Mean inverse distances in the exact ground state of masses 2, 1 and ∞ and charges −3/4, −1 and 4

In the 3D continuum (ħ = 1), three particles with masses 2, 1 and ∞ and charges −3/4, −1 and 4 have
H = p₁²/4 + p₂²/2 + 3/(4r₁₂) − 3/r₁₃ − 4/r₂₃.
E is the bottom of the spectrum, with particle 3 fixed. Bound ⟨1/r₁₂⟩ and ⟨1/r₂₃⟩ in the ground state.

Final and intermediate bounds are rounded outwards (lower ones down, upper ones up), with their coefficients rounded in the safe direction and ⟨r₁₂⟩ up. Percentages come from the printed numbers.

1. A trial state. Any state's mean energy bounds E from above. Put r₁₂ = x + y, r₁₃ = x + z, r₂₃ = y + z, with volume r₁₂r₁₃r₂₃ dx dy dz. For the weight exp(−αx − βy − γz), let Π = αβγ. In units of 1/Π³, the overlap (the integral of 1) is 2(α + β + γ)(αβ + αγ + βγ) − 4Π, and the integral of 1/r₁₂ is 2α²β² + (α + β + γ)Π. By parts, ψ = e^(−F) has ⟨p²⟩ = ⟨∇²F⟩/2. Take ψ = exp(r₁₂/2 − 6r₁₃ − 4r₂₃).
ψ² has (α, β, γ) = (11, 7, 20), Π = 1540 and overlap 2·38·437 − 4·1540 = 27052. 1/r₁₂ gives 2·77² + 58520 = 70378, 1/r₁₃ gives 2·220² + 58520 = 155320 and 1/r₂₃ gives 2·140² + 58520 = 97720.
Then p₁² gives −(1/2)·70378 + 6·155320 = 896731 and p₂² gives −(1/2)·70378 + 4·97720 = 355691. The kinetic energy is (1/4)·896731 + (1/2)·355691 = 1608113/4 and the net attraction is −(3/4)·70378 + 3·155320 + 4·97720 = 1608113/2.
Multiplying the exponents by λ gives ⟨H⟩ ≤ 14.8614λ² − 29.7226λ. At λ ≈ 1.0000, E ≤ −29.7226²/(4·14.8614) ≤ −14.861. That's below the threshold −9, so a ground state exists.

2. Bazley's bound. Without 3/(4r₁₂) the ground state is exp(−6r₁₃ − 4r₂₃), at −9 − 8 = −17, and the next level is 6 higher. The bare ground state has ⟨r₁₂⟩ = 3/12 + 3/8 − (3·6² + 7·6·4 + 3·4²)/(2·10³) = 0.463, so by Cauchy–Schwarz 3/(4r₁₂) is at least (3/4)/0.463 times its projector. That lifts this one state and leaves the next level where it is.
E ≥ −17 + min((3/4)/0.463, 6) = −7121/463 ≥ −15.381.

3. Varying the repulsion. The ground state is a trial state for H + s/r₁₂, so a lower bound L on that gives s⟨1/r₁₂⟩ ≥ L + 14.861.
s = −0.75: L = −17, so ⟨1/r₁₂⟩ ≤ 2.86.
s = −0.375: L = −17 + min((3/8)/0.463, 6) ≥ −16.191, so ⟨1/r₁₂⟩ ≤ 3.55.
s = 0.95: L = −17 + min(1.7/0.463, 6) ≥ −13.329, so ⟨1/r₁₂⟩ ≥ 1.61.
s = 1.95: L = −17 + min(2.7/0.463, 6) ≥ −11.169, so ⟨1/r₁₂⟩ ≥ 1.89.
s = 3.35: L = −17 + min(4.1/0.463, 6) = −11, so ⟨1/r₁₂⟩ ≥ 1.15.

4. Varying particle 2's attraction. The same works for H + s/r₂₃. For 1s exponents a and b, ⟨r₁₂⟩ = 3/(2a) + 3/(2b) − (3a² + 7ab + 3b²)/(2(a + b)³).
s = −2: the exponent becomes 6 and ⟨r₁₂⟩ ≤ 0.3646; L = −9 − 6²/2 + min((3/4)/0.3646, 6.75) ≥ −24.943, so ⟨1/r₂₃⟩ ≤ 5.05.
s = −1: the exponent becomes 5 and ⟨r₁₂⟩ ≤ 0.4024; L = −9 − 5²/2 + min((3/4)/0.4024, 6.75) ≥ −19.637, so ⟨1/r₂₃⟩ ≤ 4.78.
s = 1: the exponent becomes 3 and ⟨r₁₂⟩ ≤ 0.5710; L = −9 − 3²/2 + min((3/4)/0.5710, 3.375) ≥ −12.187, so ⟨1/r₂₃⟩ ≥ 2.67.
s = 2: the exponent becomes 2 and ⟨r₁₂⟩ ≤ 0.8008; L = −9 − 2²/2 + min((3/4)/0.8008, 1.5) ≥ −10.064, so ⟨1/r₂₃⟩ ≥ 2.39.

5. The virial theorem. The kinetic energy is T = −E ≥ 14.861, and dilating the bare bound −17 limits the attraction to 2√(17T). The repulsion is the attraction less 2T, and that limit falls for T > 17/4, so ⟨1/r₁₂⟩ ≤ 2(√(17·14.861) − 14.861)/(3/4) ≤ 2.76.

Result: 1.89 ≤ ⟨1/r₁₂⟩ ≤ 2.76 and 2.67 ≤ ⟨1/r₂₃⟩ ≤ 4.78. The trial state has 2.60 and 3.61, and the widths are 33.5% and 58.4% of those, against 3.5% for the energy. A large basis gives 2.65 and 3.63 (uncertified).

Second case. Three particles with masses 2, 1 and ∞ and charges −3/2, −1 and 4 have
H = p₁²/4 + p₂²/2 + 3/(2r₁₂) − 6/r₁₃ − 4/r₂₃.

1. A trial state. Take ψ = exp(−2r₁₃ − r₂₃/2).
ψ² has (α, β, γ) = (4, 1, 5), Π = 20 and overlap 2·10·29 − 4·20 = 500. 1/r₁₂ gives 2·4² + 200 = 232, 1/r₁₃ gives 2·20² + 200 = 1000 and 1/r₂₃ gives 2·5² + 200 = 250.
Then p₁² gives 2·1000 = 2000 and p₂² gives (1/2)·250 = 125. The kinetic energy is (1/4)·2000 + (1/2)·125 = 1125/2 and the net attraction is −(3/2)·232 + 6·1000 + 4·250 = 6652.
Multiplying the exponents by λ gives ⟨H⟩ ≤ 1.125λ² − 13.304λ. At λ ≈ 5.913, E ≤ −13.304²/(4·1.125) ≤ −39.332. That's below the threshold −36, so a ground state exists.

2. Bazley's bound. Without 3/(2r₁₂) the ground state is exp(−12r₁₃ − 4r₂₃), at −36 − 8 = −44, and the next level is 6 higher. The bare ground state has ⟨r₁₂⟩ = 3/24 + 3/8 − (3·12² + 7·12·4 + 3·4²)/(2·16³) = 205/512, so by Cauchy–Schwarz 3/(2r₁₂) is at least (3/2)/(205/512) times its projector.
E ≥ −44 + min((3/2)/(205/512), 6) = −8252/205 ≥ −40.254.

3. Varying the repulsion. The ground state is a trial state for H + s/r₁₂, so a lower bound L on that gives s⟨1/r₁₂⟩ ≥ L + 39.332.
s = −1.5: L = −44, so ⟨1/r₁₂⟩ ≤ 3.12.
s = −0.75: L = −44 + min((3/4)/0.4004, 6) ≥ −42.127, so ⟨1/r₁₂⟩ ≤ 3.73.
s = 0.4: L = −44 + min(1.9/0.4004, 6) ≥ −39.255, so ⟨1/r₁₂⟩ ≥ 0.192.
s = 0.9: L = −44 + min(2.4/0.4004, 6) ≥ −38.006, so ⟨1/r₁₂⟩ ≥ 1.47.
s = 2.1: L = −44 + min(3.6/0.4004, 6) = −38, so ⟨1/r₁₂⟩ ≥ 0.634.

4. Varying particle 2's attraction. The same works for H + s/r₂₃.
s = −3: the exponent becomes 7 and ⟨r₁₂⟩ ≤ 0.2543; L = −36 − 7²/2 + min((3/2)/0.2543, 18.375) ≥ −54.602, so ⟨1/r₂₃⟩ ≤ 5.09.
s = −1: the exponent becomes 5 and ⟨r₁₂⟩ ≤ 0.3307; L = −36 − 5²/2 + min((3/2)/0.3307, 9.375) ≥ −43.965, so ⟨1/r₂₃⟩ ≤ 4.64.
s = 1: the exponent becomes 3 and ⟨r₁₂⟩ ≤ 0.5197; L = −36 − 3²/2 + min((3/2)/0.5197, 3.375) ≥ −37.614, so ⟨1/r₂₃⟩ ≥ 1.71.

5. The virial theorem. The kinetic energy is T = −E ≥ 39.332, and dilating the bare bound −44 limits the attraction to 2√(44T). The repulsion is the attraction less 2T, and that limit falls for T > 11, so ⟨1/r₁₂⟩ ≤ 2(√(44·39.332) − 39.332)/(3/2) ≤ 3.03.

Result: 1.47 ≤ ⟨1/r₁₂⟩ ≤ 3.03 and 1.71 ≤ ⟨1/r₂₃⟩ ≤ 4.64. The trial state has 2.74 and 2.96, and the widths are 56.9% and 99.0% of those, against 2.3% for the energy. A large basis gives 2.53 and 2.77 (uncertified).

Third case. Three particles with masses 2, 1 and ∞ and charges −2, −1 and 4 have
H = p₁²/4 + p₂²/2 + 2/r₁₂ − 8/r₁₃ − 4/r₂₃.

1. A trial state. Take ψ = exp(−7r₁₃/2 − r₂₃/2).
ψ² has (α, β, γ) = (7, 1, 8), Π = 56 and overlap 2·16·71 − 4·56 = 2048. 1/r₁₂ gives 2·7² + 896 = 994, 1/r₁₃ gives 2·56² + 896 = 7168 and 1/r₂₃ gives 2·8² + 896 = 1024.
Then p₁² gives (7/2)·7168 = 25088 and p₂² gives (1/2)·1024 = 512. The kinetic energy is (1/4)·25088 + (1/2)·512 = 6528 and the net attraction is −2·994 + 8·7168 + 4·1024 = 59452.
Multiplying the exponents by λ gives ⟨H⟩ ≤ 3.1875λ² − 29.0292λ. At λ ≈ 4.554, E ≤ −29.0292²/(4·3.1875) ≤ −66.093. That's below the threshold −64, so a ground state exists.

2. Bazley's bound. Without 2/r₁₂ the ground state is exp(−16r₁₃ − 4r₂₃), at −64 − 8 = −72, and the next level is 6 higher. The bare ground state has ⟨r₁₂⟩ = 3/32 + 3/8 − (3·16² + 7·16·4 + 3·4²)/(2·20³) = 0.38975, so by Cauchy–Schwarz 2/r₁₂ is at least 2/0.38975 times its projector.
E ≥ −72 + min(2/0.38975, 6) ≥ −66.869.

3. Varying the repulsion. The ground state is a trial state for H + s/r₁₂, so a lower bound L on that gives s⟨1/r₁₂⟩ ≥ L + 66.093.
s = −2: L = −72, so ⟨1/r₁₂⟩ ≤ 2.96.
s = −1: L = −72 + min(1/0.3898, 6) ≥ −69.435, so ⟨1/r₁₂⟩ ≤ 3.35.
s = 0.1: L = −72 + min(2.1/0.3898, 6) ≥ −66.613, so ⟨1/r₁₂⟩ ≥ −5.2.
s = 0.3: L = −72 + min(2.3/0.3898, 6) ≥ −66.100, so ⟨1/r₁₂⟩ ≥ −0.0234.
s = 1.4: L = −72 + min(3.4/0.3898, 6) = −66, so ⟨1/r₁₂⟩ ≥ 0.0664.

4. Varying particle 2's attraction. The same works for H + s/r₂₃.
s = −2: the exponent becomes 6 and ⟨r₁₂⟩ ≤ 0.2711; L = −64 − 6²/2 + min(2/0.2711, 13.5) ≥ −74.623, so ⟨1/r₂₃⟩ ≤ 4.27.
s = −1: the exponent becomes 5 and ⟨r₁₂⟩ ≤ 0.3181; L = −64 − 5²/2 + min(2/0.3181, 9.375) ≥ −70.213, so ⟨1/r₂₃⟩ ≤ 4.12.
s = 1: the exponent becomes 3 and ⟨r₁₂⟩ ≤ 0.5114; L = −64 − 3²/2 + min(2/0.5114, 3.375) = −65.125, so ⟨1/r₂₃⟩ ≥ 0.968.

5. The virial theorem. The kinetic energy is T = −E ≥ 66.093, and dilating the bare bound −72 limits the attraction to 2√(72T). The repulsion is the attraction less 2T, and that limit falls for T > 18, so ⟨1/r₁₂⟩ ≤ 2(√(72·66.093) − 66.093)/2 ≤ 2.90.

Result: 0.0664 ≤ ⟨1/r₁₂⟩ ≤ 2.90 and 0.968 ≤ ⟨1/r₂₃⟩ ≤ 4.12. The trial state has 2.21 and 2.28, and the widths are 128% and 138% of those, against 1.2% for the energy. A large basis gives 2.09 and 2.17 (uncertified).